Driven Jaynes–Cummings model with a Stark term: third level of a sector

A doublet (σz = ±1, σ₊ = σ₋† = |↑⟩⟨↓|) couples to an untruncated oscillator a. In units of a's quantum,
H = a†a + 1.5σz + 0.1σz a†a + (aσ₊ + a†σ₋) + 0.5(σ₊ + σ₋).
Enclose the third-lowest eigenvalue E among the states that H connects to |0,↓⟩ (no quanta).

Bounds are rounded outwards (lower ones down, upper ones up). Gaps and percentage errors come from the printed numbers.

aσ₊ annihilates |0,↓⟩, and σ₊ and a†σ₋ alternately generate |0,↓⟩, |0,↑⟩, |1,↓⟩, |1,↑⟩, |2,↓⟩, …. In this chain d(n) = ⟨n|H|n⟩ and β(n) = ⟨n−1|H|n⟩², counting sites from 0.
|j,↓⟩: d(2j) = j − 1.5 − 0.1j = 0.9j − 1.5, β(2j) = j.
|j,↑⟩: d(2j+1) = j + 1.5 + 0.1j = 1.1j + 1.5, β(2j+1) = 0.25.
Thus d = −1.5, 1.5, −0.6, 2.6, 0.3, 3.7, 1.2, 4.8, … and β = 0, 0.25, 1, 0.25, 2, 0.25, 3, 0.25, ….

For any weight q > 0, a link can lower the energy by at most qψ(n)² + (β/q)ψ(n−1)², by a completed square. So H ≥ diag R, with R(n) = d(n) − q(n) − β(n+1)/q(n+1) and q(0) = 0. For the tail, q(2j) = 0.4j and q(2j+1) = 1.25 give
R(2j) = 0.9j − 1.5 − 0.4j − 0.2 = 0.5j − 1.7,
R(2j+1) = 1.1j + 1.5 − 1.25 − 2.5 = 1.1j − 2.25.
Beyond site 8, R(n) ≥ R(10) = 0.8 ≥ x = −0.408, so there the pivots of H − x, eliminated inwards by p(n) = d(n) − x − β(n+1)/p(n+1), are at least q(n). From q(9) = 1.25, rounding down:
p(8): 2.508 − 0.25/1.25 → 2.308
p(7): 5.208 − 4/2.308 → 3.474
p(6): 1.608 − 0.25/3.474 → 1.536
p(5): 4.108 − 3/1.536 → 2.154
p(4): 0.708 − 0.25/2.154 → 0.591
p(3): 3.008 − 2/0.591 → −0.377
p(2): −0.192 + 0.25/0.377 → 0.471
p(1): 1.908 − 1/0.471 → −0.216
p(0): −1.092 + 0.25/0.216 → 0.065
With two negative pivots, Sylvester's law of inertia allows at most two levels below x, so E ≥ −0.408.

Cutting the chain after site 8 can only raise each level (Ritz). At x = −0.406, rounding up:
p(8): 2.506 → 2.506
p(7): 5.206 − 4/2.506 → 3.61
p(6): 1.606 − 0.25/3.61 → 1.537
p(5): 4.106 − 3/1.537 → 2.155
p(4): 0.706 − 0.25/2.155 → 0.59
p(3): 3.006 − 2/0.59 → −0.383
p(2): −0.194 + 0.25/0.383 → 0.459
p(1): 1.906 − 1/0.459 → −0.272
p(0): −1.094 + 0.25/0.272 → −0.174
Three are negative, so E < −0.406.

Likewise, with more digits and enough sites to converge, for levels 1 to 4:
level | uncoupled | lower | upper
1 | −1.5 | −1.6214 | −1.6213
2 | −0.6 | −1.0442 | −1.0441
3 | 0.3 | −0.4069 | −0.4068
4 | 1.2 | 0.2838 | 0.2839
Levels 1 and 2 stay at least 0.577 apart.

Levels 2 to 4 have the mean spacing D ≈ 0.664. Each row is a separate certificate, whose pivots keep more digits than the worked ones.
last site kept | lower (pivots) | upper (chain cut there) | gap/D | time
2 | −1.15 (tail) | 1.97 | 4.7 | 2 ms
3 | −0.70 (tail) | 1.92 | 3.9 | 3 ms
5 | −0.436 | −0.364 | 0.11 | 3 ms
7 | −0.4080 | −0.4058 | 0.0033 | 3 ms
9 | −0.406883 | −0.406866 | 2.6e-5 | 3 ms
11 | −0.406873596 | −0.406873544 | 7.8e-8 | 3 ms
(tail): set by the least R further out.

The uncertified eigenvector's largest weights are 70.2% on |2,↓⟩, 12.2% on |1,↑⟩ and 7.0% on |1,↓⟩, with ⟨a†a⟩ ≈ 1.82 and ⟨σz⟩ ≈ −0.647. Second-order perturbation theory about site 4 gives 0.3 − 2/2.3 − 0.25/3.4 ≈ −0.643, which is too low by 36% of D.